Bounds along a uniform stretch of He₄⁶⁺ (centred triangle)

Two electrons move in the continuum around fixed nuclei: He(2), He(3) and He(4) form an equilateral triangle, at a distance R from He(1) at its centre. In atomic units Ĥ = h₁ + h₂ + 1/r₁₂ + 18.9282…/R, with h = −∇²/2 − 2/r_He(1) − 2/r_He(2) − 2/r_He(3) − 2/r_He(4), and the last term of Ĥ is the Coulomb energy among the centres. The point group is D3h, with He(1) at (0, 0, 0)R, He(2) at (1.00, 0, 0)R, He(3) at (−0.50, 0.87, 0)R and He(4) at (−0.50, −0.87, 0)R. Enclose the lowest singlet and triplet at R = 0.8, 1.25 and 2, and the two-electron levels between those sizes.

Bounds are rounded outwards (lower ones down, upper ones up), with a²L rounded down and the tangents' coefficients up. Gaps come from the printed numbers.

Certified lower bounds on the lowest few levels of h are:

R | 1a₁′ | 1e′ | 2a₁′ | 1a₂″
0.8 | −9.286 | −6.493 | −4.562 | −4.885
1.25 | −6.872 | −5.339 | −4.448 | −3.909
2 | −5.043 | −4.200 | −4.017 | −2.974

The electrons' repulsion is positive, so filling those levels gives a lower bound, called bare. Bazley's bound restores part of the repulsion, by the Cauchy–Schwarz inequality 1/r₁₂ ≥ (Q r₁₂ Q)⁻¹ on a set Q of orbital pairs. Correlated Gaussians give the upper bound. If that lies below Bazley's bound ρ on the next level of the same symmetry (or a later one, if several are treated together), their residual, weighted by the inverse kinetic energy, gives a third lower bound (Temple and Lehmann). The lowest singlet has no node and so is totally symmetric, while for other spins the lower bounds are taken over every symmetry and Gaussians are tried in the likeliest. The leading configurations' weights are uncertified. These first tables omit the Coulomb energy among the centres, and give in brackets the gap to the upper bound as a share of the trial function's mean electron repulsion W.

R | lowest singlet found | W | bare | Bazley | ρ | best enclosure
0.8 | ¹A₁′ (1a₁′)² 98% | 1.352 | −18.572 | −17.199 (5.3%) | −12.852 | [−17.12770629, −17.12770254] (0.00028%)
1.25 | ¹A₁′ (1a₁′)² 96% | 1.018 | −13.744 | −12.673 (5.6%) | −10.429 | [−12.6164421, −12.6163919] (0.0049%)
2 | ¹A₁′ (1a₁′)² 83%, 1a₁′ 2a₁′ 15% | 0.753 | −10.086 | −9.193 (7.1%) | −8.383 | [−9.139423, −9.139173] (0.033%)

R | lowest triplet found | W | bare | Bazley | ρ | best enclosure
0.8 | ³E′ 1a₁′ 1e′ over 99% | 0.881 | −15.779 | −14.890 (1.7%) | −12.242 | [−14.8751593, −14.8751297] (0.0034%)
1.25 | ³E′ 1a₁′ 1e′ 99% | 0.657 | −12.211 | −11.546 (2.0%) | −9.601 | [−11.532819, −11.532591] (0.035%)
2 | ³E′ 1a₁′ 1e′ 98% | 0.466 | −9.243 | −8.770 (2.7%) | −7.878 | [−8.757820, −8.757471] (0.075%)

R | triplet − singlet with Bazley's bounds | with the best
0.8 | [2.23770254, 2.3238703] | [2.25254324, 2.25257659]
1.25 | [1.0703919, 1.140409] | [1.0835729, 1.0838511]
2 | [0.369173, 0.435529] | [0.381353, 0.381952]

Scaling lengths by R turns R²Ĥ into a kinetic energy plus R times a fixed potential, so for the total energy R²E is concave. At each size a, adding the centres' unrounded energy gives totals L ≤ E ≤ U. Chords of a²L bound R²E from below, and the trial function, of kinetic energy T, gives the tangent a²T + a(U − T)R from above. U is raised by 0.0001, which covers the rounding of T for R ≥ a/2.

a | singlet [L, U] | T | a²L | tangent | halfway to the next size
0.8 | [6.5325, 6.5327] | 5.6693 | 4.1808 | 3.6284 + 0.6908R | E(1.025) ∈ [3.86, 4.12]
1.25 | [2.5261, 2.5263] | 3.8522 | 3.9470 | 6.0191 − 1.6573R | E(1.625) ∈ [0.99, 1.26]
2 | [0.3246, 0.3251] | 3.0776 | 1.2984 | 12.3104 − 5.5050R | —

a | triplet [L, U] | T | a²L | tangent | halfway to the next size
0.8 | [8.7850, 8.7853] | 6.8016 | 5.6224 | 4.3531 + 1.5870R | E(1.025) ∈ [5.35, 5.67]
1.25 | [3.6097, 3.6101] | 4.7249 | 5.6401 | 7.3827 − 1.3935R | E(1.625) ∈ [1.60, 1.94]
2 | [0.7062, 0.7068] | 3.8348 | 2.8248 | 15.3392 − 6.2560R | —